The Neumann gap of a polyomino of 16 squares

· · · · · · A ·
· · · · B C D E
F G H I J K L ·
M N O · · P · ·

With ∂ψ/∂n = 0 on the boundary of these 16 unit squares, the continuum −∇² has λ₁ = 0. Bound λ₂. Does the Payne–Weinberger bound for convex regions survive?

Bounds are rounded outwards (lower ones down, upper ones up). Widths and ratios come from the printed bounds.

Let m be the mean of ψ on a square. Over adjacent pairs, Σ(m − m′)² ≤ ∫|∇ψ|², and the variance within the squares is at most ∫|∇ψ|²/π². Adding the variances between and within them gives 1/λ₂ ≤ 1/a + 1/π², where a is the gap of the squares' graph Laplacian.

Dropping CK, DL, MN and NO leaves a tree. Join every pair of squares by its path. By Cauchy–Schwarz, 16/a is at most the largest total length of the paths through one link.

link | smaller side | sizes | each side's summed distances to it | total length
IJ | FGHIMNO | 7, 9 | 15, 19 | 7×9 + 9×15 + 7×19 = 331
HI | FGHMNO | 6, 10 | 9, 28 | 6×10 + 10×9 + 6×28 = 318
BJ | ABCDE | 5, 11 | 9, 27 | 5×11 + 11×9 + 5×27 = 289
BC | ACDE | 4, 12 | 5, 38 | 4×12 + 12×5 + 4×38 = 260
GH | FGMN | 4, 12 | 4, 39 | 4×12 + 12×4 + 4×39 = 252
CD | ADE | 3, 13 | 2, 50 | 3×13 + 13×2 + 3×50 = 215
JK | KLP | 3, 13 | 2, 36 | 3×13 + 13×2 + 3×36 = 173
FG | FM | 2, 14 | 1, 52 | 2×14 + 14×1 + 2×52 = 146
FM | M | 1, 15 | 0, 66 | 15 + 66 = 81
AD | A | 1, 15 | 0, 64 | 15 + 64 = 79
DE | E | 1, 15 | 0, 64 | 15 + 64 = 79
GN | N | 1, 15 | 0, 54 | 15 + 54 = 69
KL | L | 1, 15 | 0, 50 | 15 + 50 = 65
KP | P | 1, 15 | 0, 50 | 15 + 50 = 65
HO | O | 1, 15 | 0, 46 | 15 + 46 = 61

So a ≥ 16/331 and λ₂ ≥ 0.0481. The full Laplacian has the diagonal (1, 2, 3, 4, 1, 2, 3, 3, 2, 3, 4, 2, 2, 3, 2, 1). With 0.0865 taken off it, the pivots are 0.914, 1.91, 2.39, 2.40, 0.497, 1.91, 2.39, 2.50, 1.51, 1.58, 2.31, 0.211, 1.24, 1.05, −0.809, 0.00061. Only O's is negative, so a > 0.0865 and λ₂ ≥ 0.0857. From above, try a bilinear ψ with these corner values:

  ·   ·   ·   ·   ·   · −15 −15   ·
  ·   ·   ·   ·  −8  −9 −14 −15 −16
 20  19  15   8  −3  −9 −13 −15 −16
 20  19  16  10  −1  −9 −12 −14   ·
 20  19  16  15   · −12 −11   ·   ·

Summed from A to P, ∫|∇ψ|² = (4 + 136 + 124 + 16 + 6 + 6 + 76 + 268 + 750 + 304 + 76 + 30 + 6 + 54 + 136 + 28)/6 = 1010/3, ∫ψ² = (7834 + 1954 + 4618 + 7318 + 8652 + 13692 + 10750 + 5536 + 816 + 1240 + 4198 + 6576 + 13692 + 11052 + 7372 + 4366)/36 = 54833/18 and ∫ψ = 0. Without its mean, ψ gives λ₂ ≤ 0.111. On triangles of diameter h, Crouzeix–Raviart elements with Liu's correction, and conforming linear ones, give these lower and upper bounds:

h | edges | lower | upper | width/upper | time
1 | 109 | 0.091 | 0.111 | 18% | 10 ms
1/2 | 410 | 0.0969 | 0.1045 | 7.3% | 20 ms
1/4 | 1588 | 0.0990 | 0.1021 | 3.0% | 60 ms
1/8 | 6248 | 0.0999 | 0.1012 | 1.3% | 0.3 s (also bounding λ₃ to λ₆)

The farthest corners are 8 apart across and 3 in height. For a convex region, Payne and Weinberger would give λ₂ ≥ π²/73 = 0.135. Here that is false: it is 1.33 times the upper bound 0.1012, and the bilinear trial state already refutes it.